A moment bootstrap for the spinless t–V model on the square lattice with diagonal bonds at n = 1/3

Spinless fermions move on an infinite two-dimensional lattice. The bond vectors, in the lattice basis, are of two types:
  α (sides): (1,0), (0,1), with t = 1, V = 2
  β (diagonals): (1,1), (1,−1), with t = −0.3, V = 0.6
Each site has eight bonds.

  H = Σ_bonds [−t T_ij + V n_i n_j],

with T_ij = c†_i c_j + h.c. and n_i = c†_i c_i. There are n = 1/3 fermions per site, and e is the ground-state energy per site. Which families of operators raise the lower bound on e most?

Bounds on e are rounded outwards (lower ones down, upper ones up). Gaps and percentages come from the rounded bounds.

For any operators O_a, the matrix ⟨O_a† O_b⟩ is positive semidefinite. The expectation values (moments) of a ground state averaged over the symmetries of H obey this. So the least energy of all symmetric moments that do, and that have the given density, is a lower bound, which a sum of squares certifies. Sites are named by position, so 10 is the site at (1,0). The equation of motion
  [c(11), H] = 0.3 [c(00) + c(02) + c(20) + c(22)] − [c(01) + c(10) + c(12) + c(21)] + 0.6 [n(00) + n(02) + n(20) + n(22)] c(11) + 2 [n(01) + n(10) + n(12) + n(21)] c(11)
suggests which O to try.

Positive density matrices on single bonds, kept throughout, give e ≥ −1.7334. At that optimum the amplitudes g = ⟨c†_i c_j⟩ around a site have Σg² = 8 × 0.3333² ≈ 0.889, above Pauli's limit ⟨n⟩(1 − ⟨n⟩) = 0.333 × 0.667 ≈ 0.222. Operators are taken from windows: those of radius 0 to 4, counted in bonds, around the sites 00 01 hold 2, 12, 30, 56 and 90 sites. Taking as O every c_i and c†_i in the largest window gives −0.6686. With windows of radius 0, 1, 2, 3 and 4 this bound is −1.7334, −0.7198, −0.6831, −0.6724 and −0.6686.

Upper bounds come from trial states. Uncorrelated sites, filled at random, have energy 26/45. A Hartree–Fock state in a quadrupled cell (densities that differ by up to 0.40 on equivalent sites) gives e ≤ −0.2330. Separate strips holding 17/20 of the bonds, in matrix-product states of bond dimension 120, give e ≤ −0.2490. A gap is the distance from a lower bound to −0.2490, relative to the energy 26/45 + 0.2490 ≈ 0.8268 gained over the uncorrelated sites.

Each round now tries every remaining family and keeps the best. One-site operators fill the window of radius 2, and the others that of radius 1, which has 29 bonds. Here a pair i, j is a bond; l is two bonds from i; ñ_i = n_i − ½. Adjoints are included. The 6-site ρ is the density matrix of the sites 00 01 02 10 11 12. A ground state also has ⟨[H, O]⟩ = 0, which is tried for number-conserving O of low degree whose equation needs no new moments. Each entry is the rise of the rounded lower bound, in percent of the distance 0.4196 from −0.6686 to the upper bound, and 0 stands for anything under 0.05.
family | new moments at first | round 1 | round 2 | round 3
{n_i, c†_i c_j} | 115 | 53.5 | 1.2 | 0
c_i c_j | 37 | 30.2 | 0 | 0
ñ_i c_j | 263 | 69.9 | kept | kept
ñ_i ñ_j | 34 | 0 | 0 | 0
c†_i c_l | 102 | 0 | 0 | 0
ñ_i c_l | 421 | 16.4 | 5.4 | kept
6-site ρ | 134 | 59.5 | 2.1 | 0.3
⟨[H, O]⟩ = 0 | 0 | no equations | no equations | no equations
Most of what 6-site ρ offered in round 1 is also supplied by ñ_i c_j. Most of what {n_i, c†_i c_j} offered in round 1 is also supplied by ñ_i c_j.

In the ladder each row adds to those above it. The last columns are some uncertified means at one optimum. Sums and limits use their unrounded values.
added | moments | largest matrix | seconds for this solve alone | lower bound | gap | T_ij on α | n_i n_j on α | T_ij on β | n_i n_j on β | Σg² | Pauli's limit
bonds only | 5 | 2 | <0.1 | −1.7334 | 180% | 0.667 | 0.000 | −0.667 | 0.000 | 0.889 | 0.222
c_i | 56 | 90 | 0.3 | −0.6686 | 51% | 0.370 | 0.000 | 0.119 | 0.000 | 0.151 | 0.222
ñ_i c_j | 319 | 148 | 2 | −0.3751 | 15% | 0.340 | 0.027 | 0.095 | 0.117 | 0.125 | 0.222
ñ_i c_l | 832 | 204 | 6 | −0.3523 | 12% | 0.337 | 0.029 | 0.094 | 0.123 | 0.123 | 0.222
6-site ρ | 922 | 204 | 6 | −0.3510 | 12% | 0.339 | 0.030 | 0.095 | 0.124 | 0.124 | 0.222
all the others at once | 1221 | 204 | 10 | −0.3478 | 12% | 0.342 | 0.032 | 0.098 | 0.125 | 0.126 | 0.222

From the bound −0.3510 after round 3, leaving out c_i costs 0.0555; ñ_i c_j costs 0.0535; ñ_i c_l costs 0.0154; 6-site ρ costs 0.0013.

The gap 0.0988 of the best bound splits among the terms of H by the difference of their uncertified means:
term | coefficient per site | mean in the bound | in the best trial state | part of the gap
T_ij on α bonds | −2 | 0.342 | 0.323 | 0.038
n_i n_j on α bonds | 4 | 0.032 | 0.049 | 0.068
T_ij on β bonds | 0.6 | 0.098 | 0.096 | −0.001
n_i n_j on β bonds | 1.2 | 0.125 | 0.120 | −0.006

Result: −0.3478 ≤ e ≤ −0.2490, a gap of 12%. The best mean-field energy found, −0.2330, is too high by 0.0160 to 0.1148.